Is there a complete gap above band 4 of an orthorhombic lattice with space group Pca2₁?

An atom in the infinite continuum has H = −∇² + V with

V = −2 cos y − 1.5 sin x sin y + 3 cos x sin y sin z − 1.5 sin 2x cos z.

The coordinates are the phases bᵢ·r of the cell's reciprocal basis, so ∇² = ∂x² + 1.5∂y² + 2∂z², with energies in units of ħ²b₁²/2m. Reciprocal vectors G = (h, j, l) have integer entries, and |G|² = h² + 1.5j² + 2l². Bound Δ = min E₅(k) − max E₄(k), over the whole Brillouin zone of the primitive cell.

Bounds are rounded outwards (lower ones down, upper ones up), and squared distances are rounded up. Percentages and bounds on Δ come from the printed numbers, unless marked “before rounding” or “by slope”.

Term by term V ≥ −(2×1 + 1.5×1 + 3×1 + 1.5×1) = −8, and subdividing the cell proves V ≥ v = −4.34. Treated as separate oscillators (uncertified), the wells give Δ ≈ 2.3.

well at (in units of π) | per primitive cell | V | curvatures κ | quanta √(2κ) | lowest level
(0.78, 0.30, 0.71) | 4 | −4.33 | 2.59, 5.63, 7.55 | 2.28, 3.36, 3.89 | 0.44

Symmetry and time reversal leave 1/8 of the zone, a polyhedron with corners Γ = (0, 0, 0), X = (1/2, 0, 0), Y = (0, 1/2, 0), Z = (0, 0, 1/2), S = (1/2, 1/2, 0), U = (1/2, 0, 1/2), T = (0, 1/2, 1/2) and R = (1/2, 1/2, 1/2), where |k|² ≤ 9/8. Plane waves up to a cutoff give upper bounds. On the rest H(k) ≥ d(G) = (|G| − |k|max)² − 4.34. If every d exceeds 1.2, subtracting Σ V|G⟩⟨G|V/(d − 1.2) over them (Schur) gives a lower matrix, whose levels below 1.2 are lower bounds at every k. Where a coarse search puts the edges, the two matrices give:

G² up to | waves | least d | E₄ at Γ | E₅ at T
4.5 | 29 | (√5.5 − 1.06)² − 4.34 ≈ −2.7 | ≤ 0.501, no lower bound | ≤ 0.814, no lower bound
9 | 71 | (√9.5 − 1.06)² − 4.34 ≈ −0.3 | ≤ 0.349, no lower bound | ≤ 0.599, no lower bound
15.5 | 149 | (√16 − 1.06)² − 4.34 ≈ 4.3 | [0.256, 0.274] | [0.477, 0.516]
23.5 | 273 | (√24 − 1.06)² − 4.34 ≈ 10.4 | [0.26864, 0.26945] | [0.5026, 0.5042]
32.5 | 439 | (√33 − 1.06)² − 4.34 ≈ 17.6 | [0.269069, 0.269131] | [0.503313, 0.503373]

With 439 waves, the symmetry points and corners (not all listed) show that Δ ≤ 0.504 − 0.269 = 0.235:

k | levels for V = 0 | lower bands, roughly | E₄ | E₅
Γ | 0, 1 (×2), 3/2 (×2) | −1.28, −0.50, −0.41 | [0.269, 0.270] | [0.685, 0.686]
X | 1/4 (×2), 7/4 (×4) | −1.06, −1.06, 0.16 | [0.164, 0.165] | [0.762, 0.763]
Y | 3/8 (×2), 11/8 (×4) | −1.26, −0.51, −0.39 | [0.248, 0.249] | [0.550, 0.551]
Z | 1/2 (×2), 3/2 (×4) | −0.82, −0.82, −0.28 | [−0.284, −0.283] | [0.504, 0.505]
S | 5/8 (×4), 21/8 (×12) | −1.04, −1.04, 0.11 | [0.110, 0.111] | [0.759, 0.760]
T | 7/8 (×4), 15/8 (×8) | −0.80, −0.80, −0.29 | [−0.286, −0.285] | [0.503, 0.504]

In between, use that H(k) − |k|² is affine in k. Cut the domain into six cells and freeze the four lowest states of each centre. Their top Ritz value is at least E₄ and convex in k, so the corners prove E₄ ≤ 0.685:

corners | top Ritz value there
Γ, Z, T, R | 0.626, −0.049, −0.037, 0.083
Γ, Z, U, R | 0.639, −0.047, −0.360, −0.122
Γ, Y, T, R | 0.685, 0.511, −0.029, 0.435
Γ, Y, S, R | 0.663, 0.435, 0.459, 0.469
Γ, X, U, R | 0.551, 0.579, −0.300, −0.054
Γ, X, S, R | 0.605, 0.466, 0.439, 0.255

For E₅, cut the domain afresh, and in each cell add to the lower matrix a large multiple of the projector on the centre's four lowest states. That has rank four, so the least eigenvalue μ is still at most E₅. For any point c, μ − |k − c|² is concave in k, so its least value at the corners bounds the whole cell. With rounded entries this gives E₅ ≥ −0.030:

corners | μ there | c | squared distance to c | least difference
Γ, Z, T, R | 0.477, 0.368, 0.361, 0.481 | (0.13, 0.25, 0.3) | 0.291, 0.191, 0.191, 0.311 | 0.170
Γ, Z, U, R | 0.295, 0.312, 0.875, 0.649 | (0.12, 0.12, 0.24) | 0.152, 0.172, 0.302, 0.497 | 0.140
Γ, Y, T, R | 0.504, 0.492, 0.311, 0.150 | (0.33, 0.33, 0.33) | 0.491, 0.371, 0.211, 0.131 | 0.013
Γ, Y, S, R | 0.491, 0.453, 0.593, 0.088 | (0.34, 0.34, 0.34) | 0.521, 0.386, 0.296, 0.116 | −0.030
Γ, X, U, R | 0.286, 0.527, 0.828, 0.605 | (0.18, 0.18, 0.18) | 0.146, 0.216, 0.356, 0.461 | 0.140
Γ, X, S, R | 0.420, 0.631, 0.617, 0.319 | (0.27, 0.27, 0.27) | 0.329, 0.309, 0.279, 0.239 | 0.080

Conversely, E₄ ≥ 0.269069 at Γ and E₅ ≤ 0.4915 at (0, 1/2, 7/16), found by the bisection below, so Δ ≤ 0.222431. The slack is the distance to that, as a share of its size. Now bisect the worst cell repeatedly, each half keeping its parent's bound if that is better. Here the corner values and distances aren't rounded. For comparison, the last column uses only that √(E + 4.34) has slope at most 1 in k, with at least as many cells.

cells | max E₄ ≤ | min E₅ ≥ | Δ ≥ | slack | time | Δ ≥, by slope
6 + 6 | 0.685 | −0.028 | −0.713 | 421% | 2.2 s | −4.934
8 + 8 | 0.639 | 0.086 | −0.553 | 349% | 3.7 s | −4.394
40 + 40 | 0.449 | 0.381 | −0.068 | 131% | 27 s | −2.271
200 + 200 | 0.309 | 0.473 | 0.164 | 26% | 160 s | −1.149
800 + 800 | 0.2728 | 0.4903 | 0.2175 | 2.2% | 670 s | −0.556

So 0.2175 ≤ Δ ≤ 0.222431, and the gap is complete. Before rounding, the cutoff's uncertainty in the two levels behind the upper bound makes up 2.7% of this interval. The cells that could still hold the edges are too spread out to locate them. The symmetry points and corners alone overestimate Δ by at least 0.503 − 0.27 − 0.2225 = 0.0105. The oscillator estimate is about 10 to 11 times the gap.

The same proof at other depths gives:

V scaled by | max E₄ | min E₅ | Δ
0.25 | [1.682, 1.689] | [1.134, 1.158] | [−0.555, −0.524]
0.5 | [1.367, 1.386] | [0.983, 0.988] | [−0.403, −0.379]
0.75 | [0.851, 0.888] | [0.808, 0.810] | [−0.080, −0.041]
1 | [0.269069, 0.2728] | [0.4903, 0.4915] | [0.2175, 0.222431]

The gap opens between 0.75 and 1 times this depth.